Local energies of the spin-½ Heisenberg trimerized chain with a field along z

Each cell n ∈ ℤ has spins aₙ, bₙ and cₙ of length ½ (ħ = 1), and

H = Σₙ [aₙ·bₙ + bₙ·cₙ + 0.5 cₙ·aₙ₊₁ − 0.75 (aᶻₙ + bᶻₙ + cᶻₙ)].

Bound the ground-state energy per cell, e, by Barta's inequality with Jastrow functions.

Bounds are rounded outwards (lower ones down, upper ones and ⟨H⟩ up). Gaps come from the printed bounds.

Turning a₁, c₁, b₂, a₃, c₃, b₄, … by π about z leaves no positive off-diagonal element. The ground state is then nonnegative, so for any ψ > 0, e is an average of the local energy Hψ/ψ per cell over configurations, and at least its minimum. A pattern lists the sites in the order a₁, b₁, c₁, a₂, … and repeats.

For ψ = 1 the local energy is −0.5 on ↑↑↑, −1.25 on ↑↑↓, −1.75 on ↑↓↑, −1 on ↓↑↓, −1.5 on ↑↑↓↑↓↑ and −1.875 on ↑↓↑↓↑↓, and a search of all patterns finds nothing lower than −1.875.

For ψ = Πₙ u^(2 aᶻₙbᶻₙ) v^(2 bᶻₙcᶻₙ), lowering aᶻₙ and raising bᶻₙ multiplies ψ by v^(2cᶻₙ); lowering bᶻₙ and raising cᶻₙ, by u^(−2aᶻₙ); lowering cᶻₙ and raising aᶻₙ₊₁, by u^(2bᶻₙ₊₁) v^(−2bᶻₙ) (with the values before the move).

pattern | local energy | at u = 2/3, v = 2/3
↑↑↑ | −0.5 | −0.5000
↑↑↓ | −0.5 − 0.5u⁻¹ − 0.25u⁻¹v | −1.5000
↑↓↑ | −0.75 − 0.5(v + u) | −1.4167
↑↓↓ | 0.25 − 0.5v⁻¹ − 0.25uv⁻¹ | −0.7500
↓↑↑ | −0.5 − 0.5v⁻¹ − 0.25uv⁻¹ | −1.5000
↑↓↑↓↑↓ | −0.625 − 0.5(v + u) − 0.25uv | −1.4028

Each piece of the local energy depends on at most four consecutive spins, so a configuration is a path through overlapping words, and the lowest is a cycle. The table shows a few, including the lowest from a search of them all, the pattern ↑↑↓, so e ≥ −1.5.

A matrix-product state of bond dimension 32 gives e ≤ −1.33905. Each row below optimizes one factor for every product of z components of its type, but for the conserved total, whose factor affects only ⟨H⟩ and is tuned for that. Distances count places in the order above. The factors printed above were simplified, so a row of the same type can do better. A gap is the distance to −1.33905 as a fraction of |e| ≈ 1.33905.

products | factors | e ≥ | gap | some lowest patterns | ⟨H⟩ in ψ | time without ⟨H⟩
one site | 2 | −1.875 | 40% | ↑↓↑↓↑↓ | −0.878 | 0.01 s
pairs, distance ≤ 1 | 5 | −1.458 | 8.9% | ↑↑↓, ↑↓↑, ↓↑↑ | −1.074 | 0.02 s
pairs, distance ≤ 2 | 8 | −1.359 | 1.5% | ↑↑↓, ↑↓↑, ↓↑↑ | −1.232 | 0.03 s
pairs, distance ≤ 3 | 11 | −1.357 | 1.3% | ↑↑↓, ↑↓↑, ↓↑↑ | −1.225 | 0.05 s
pairs, distance ≤ 4 | 14 | −1.357 | 1.3% | ↑↑↓, ↑↓↑, ↓↑↑ | −1.220 | 0.2 s
pairs, distance ≤ 5 | 17 | −1.353 | 1.0% | ↑↑↓, ↑↓↑, ↓↑↑ | −1.255 | 0.5 s
pairs, distance ≤ 6 | 20 | −1.352 | 0.97% | ↑↑↓, ↑↓↑, ↓↑↑ | not computed | 2 s
degree ≤ 4, distance ≤ 2 | 11 | −1.358 | 1.4% | ↑↑↓, ↑↓↑, ↑↓↓ | −1.186 | 0.1 s
degree ≤ 4, distance ≤ 3 | 23 | −1.355 | 1.2% | ↑↑↓, ↑↓↑, ↓↑↑ | −1.202 | 0.3 s

So local energies and that state give −1.352 ≤ e ≤ −1.33905. The lower bound comes from the optimized factors of the row “pairs, distance ≤ 6”, by a separate certificate that is not printed. For comparison, locally translation-invariant density matrices on nine spins give e ≥ −1.34001 (1 s), a gap of 0.00096, which is 13 times narrower than the 0.01295 of local energies. Altogether, with those density matrices, −1.34001 ≤ e ≤ −1.33905.